Completing the square for H₅⁴⁺ as a piece of the face-centred cubic lattice

Nuclei 1–5, each of charge 1, are fixed at (0,0,0), (0,1,1), (1,0,1), (1,2,1) and (2,1,1), in units of 1/√2. An electron in ℝ³, at distances r₁, …, r₅ from them, has H = −½Δ − 1/r₁ − … − 1/r₅ in atomic units. We bound its ground energy E from below by an inequality that holds point by point.

Bounds are rounded outwards (lower ones down, upper ones up). Gaps, and the percentages of them closed, come from the printed numbers.

For any real vector field F, ‖∇ψ + Fψ‖² ≥ 0 shows that E is at least the infimum of W = V + ½div F − ½|F|², V being H's potential. With unit vectors uᵢ pointing away from the nuclei, div uᵢ = 2/rᵢ. So F = u₁ + u₂ + u₃ + u₄ + u₅ cancels V exactly, but reaches |F| = 5 far away and proves only E ≥ −12.5.

The point group Cs makes the sites within {2,3} and {4,5} equivalent. The distances are
site | to 1 | to 2 | to 3 | to 4 | to 5
1 | 0 | 1 | 1 | 1.73 | 1.73
2 | 1 | 0 | 1 | 1 | 1.41
4 | 1.73 | 1 | 1.41 | 0 | 1

Keep those cusps but let F = Σ fᵢuᵢ weaken with tᵢ = rᵢ/(rᵢ + 1). Then V + ½div F = Σ [(fᵢ − Zᵢ)/rᵢ + ½uᵢ·∇fᵢ], Zᵢ being the charges. Tuning the coefficients, and then searching among round ones nearby, gives
f₁ = 1 − 0.6t₁ − 2.2t₁² + 0.8t₁(t₂+t₃) − 0.1t₁(t₄+t₅),
f₂ = 1 − 2.2t₂ − 2.1t₂² + 1.6t₂t₁ + t₂t₃ + 1.7t₂t₄ + 0.5t₂t₅,
f₄ = 1 − 1.1t₄ − 2.1t₄² + 0.9t₄t₂ + 0.3t₄t₃ + 1.1t₄t₅,
and the others by symmetry. Far away every t is 1, so Σ fᵢ = (−0.4) + 2×1.5 + 2×0.1 = 2.8 and W = −3.92. At some nearer points, in floating point, with W from the two rounded columns before it:
point | all tᵢ | all fᵢ | V + ½div F | ½F² | W
centroid | 0.49 0.38 0.38 0.47 0.47 | 0.42 0.70 0.70 0.48 0.48 | −4.254 | 0.067 | −4.321
midway 1–2 | 0.33 0.33 0.46 0.57 0.60 | 0.73 0.79 0.53 0.32 0.27 | −3.676 | 0.465 | −4.141
midway 2–3 | 0.46 0.33 0.33 0.53 0.53 | 0.45 0.78 0.78 0.35 0.35 | −4.089 | 0.135 | −4.224
midway 4–5 | 0.62 0.53 0.53 0.33 0.33 | 0.25 0.45 0.45 0.73 0.73 | −3.596 | 0.535 | −4.131
midway 2–4 | 0.57 0.33 0.53 0.33 0.53 | 0.29 0.79 0.47 0.75 0.33 | −3.688 | 0.407 | −4.095
At a nucleus W stays finite, but can depend on the direction of approach: −3.66 ± 0.43 at 1, −3.84 ± 0.33 at 2 and −3.80 ± 0.39 at 4. The lowest value that a search finds is −4.484, at the distances 2.0, 1.2, 1.7, 0.28, 1.1 from the nuclei. Points prove nothing between them, so interval arithmetic covers space, up to symmetry, with about 90000 boxes, and proves W ≥ −4.49 in all of them and beyond. Hence E ≥ −4.49.

W is concave in the coefficients, so tuning them is a convex problem. The proved floors below come from unrounded coefficients, tuned with a penalty on their size and a margin far away to spare boxes; the last column is the optimum without those, on sample points and uncertified. If ten million boxes give no proof, the penalty is raised, and the table counts only the last try. Gaps are measured from the top of −4.2829 ≤ E ≤ −4.2797, which 11 Sturmian shells give in 0.8 s.
terms in fᵢ | coefficients | E ≥ | gap/(−E) | boxes | time | optimum
tᵢ | 3 | −6.56 | 53% | 3000 | 0.1 s | −6.53
up to tᵢ² | 6 | −5.66 | 32% | 10000 | 0.2 s | −5.60
up to tᵢ⁴ | 12 | −4.97 | 16% | 70000 | 0.4 s | −4.93
up to tᵢ², tᵢtⱼ | 16 | −4.46 | 4.2% | 200000 | 1.2 s | −4.44
up to tᵢ³, tᵢtⱼ | 19 | −4.354 | 1.7% | 2000000 | 7.4 s | −4.352
up to tᵢ⁴, tᵢtⱼ, tᵢ²tⱼ, tᵢtⱼ² | 42 | −4.318 | 0.89% | 3000000 | 11 s | −4.314

From the optimum −5.60, two more powers of tᵢ close 51% of the gap, and the products tᵢtⱼ instead close 88%. Leaving out one product and its symmetric partners lowers the optimum −4.44 to −4.54 for t₁t₂ (1 apart) and −4.49 for t₂t₄ (1 apart), but widens the fourth row's optimal gap by under a fifth for t₁t₄ (1.73 apart), t₂t₃ (1 apart), t₂t₅ (1.41 apart) or t₄t₅ (1 apart).